A two-dimensional donor in a quarter disc: Temple and Lehmann bounds

In effective atomic units, H = −½∇² − 1/r acts in the 2D continuum region r < 8, 0 < φ < π/2, with ψ = 0 at r = 8 and ψ = 0 on the flat part of the boundary. Enclose E, the second level with the angular factor sin 2φ. Levels are counted within that sector.

Bounds, including intermediate ones, are rounded outwards (lower ones down, upper ones up). Gaps and percentages come from the printed numbers.

If E < ρ ≤ E₃, the third level, then (H − E)(H − ρ) ≥ 0. That gives Temple's E ≥ ⟨H⟩ − variance/(ρ − ⟨H⟩) whenever ⟨H⟩ < ρ. Removing the wall at r = 8 lowers every level, to the Coulomb level n = 2 + 5/2 = 9/2, so E₃ ≥ −1²/(2·4.5²) ≥ −0.02470. A share 0.28 of the kinetic energy holds −1/r above its level n = 5/2, −0.08/0.28. The other 0.72 sees the empty cavity, whose third level exceeds 1.054, so E₃ ≥ 0.72·1.054 − 0.08/0.28 ≥ 0.4731. The tangent 1/r ≤ (39/32)/r² + 8/39 turns the empty cavity's Bessel order 2 into 5/4. That function's third positive zero exceeds 10.54, so E₃ ≥ 10.54²/128 − 8/39 ≥ 0.6627. Rounding down, take ρ = 0.66.

The angular factor is an eigenfunction of the angular Laplacian with eigenvalue −4. Put r = 8x and write the radial function as r² f(x). On 0 < x < 1,
  Hf = [−x f″ − 5f′ − 16f]/(128x).
The measure is x⁵ dx, and f needs f(1) = 0. The first three basis functions are
  f₁ = 1 − x,  Hf₁ = −(11/128)/x + 1/8
  f₂ = x − x²,  Hf₂ = −(5/128)/x − 1/32 + (1/8)x
  f₃ = x² − x³,  Hf₃ = −3/32 + (5/128)x + (1/8)x²
i, j | ⟨fᵢ, fⱼ⟩ | ⟨fᵢ, Hfⱼ⟩ | ⟨Hfᵢ, Hfⱼ⟩
1, 1 | 1/168 | 1/8960 | 151/983040
1, 2 | 1/252 | 1/5376 | 437/2293760
2, 2 | 1/360 | 1/4032 | 111/458752
1, 3 | 1/360 | 13/64512 | 739/3440640
2, 3 | 1/495 | 83/322560 | 575/2064384
3, 3 | 1/660 | 17/63360 | 13507/41287680

The 2×2 secular equation 5120ε² − 2016ε − 45 = 0 has roots −0.021181 and 0.41494 (rounded up), so E ≤ 0.41494. Lehmann's vector, which maximizes the Temple bound, is near
  f = 2f₁ − f₂ = 2 − 3x + x²,
  Hf = −(17/128)/x + 9/32 − (1/8)x,
with ⟨H⟩ = −1/216 ≈ −0.00463 and variance 0.008781. Subtracting 0.008781/0.6646 ≈ 0.01321 gives E ≥ −0.0179.
The 3×3 secular equation 3670016ε³ − 4988928ε² + 991936ε + 27731 = 0 has roots −0.024805, 0.27452 and 1.1097 (rounded up), so E ≤ 0.27452. Lehmann's vector is near
  f = 17f₁ − 44f₂ + 25f₃ = 17 − 61x + 69x² − 25x³,
  Hf = (33/128)/x + 37/32 − (579/128)x + (25/8)x²,
with ⟨H⟩ = 12457/44608 ≈ 0.27925 and variance 0.004487. Subtracting 0.004487/0.3808 ≈ 0.01178 gives E ≥ 0.2674.

More polynomials close the gap, which is given relative to Δ = E₃ − E ≈ 0.466:
functions | Ritz upper | Temple with Ritz's vector | Lehmann lower | gap/Δ | seconds
2 | 0.42 | −0.71 | −0.02 | 0.94 | 0.002
3 | 0.2746 | 0.2425 | 0.2681 | 0.014 | 0.003
4 | 0.2726 | 0.2679 | 0.2702 | 0.0052 | 0.004
5 | 0.27203 | 0.27140 | 0.27187 | 3.4e-4 | 0.004
7 | 0.27200463 | 0.27200299 | 0.27200403 | 1.3e-6 | 0.008
9 | 0.27200458711 | 0.27200458590 | 0.27200458667 | 9.4e-10 | 0.01

The lower bound that each floor gives, with three functions (the last is min Hψ/ψ for a polynomial with two nodes):
floor | ρ | Lehmann
free atom | −0.0247 | no bound
shared kinetic energy | 0.4731 | 0.25833
inverse-square tangent | 0.6627 | 0.26820
local energy | 0.737 | 0.26991
At ρ = 0.66, raising the lower bound from 0.2681 to 0.27200458667 closes 60% of the 3-function gap.

Local-energy bounds on the same level as the outer wall moves:
outer wall's r | lower | upper
5.6 | 0.73196 | 0.73197
7.2 | 0.37171 | 0.37172
8 | 0.27200 | 0.27201
10.4 | 0.10869 | 0.10870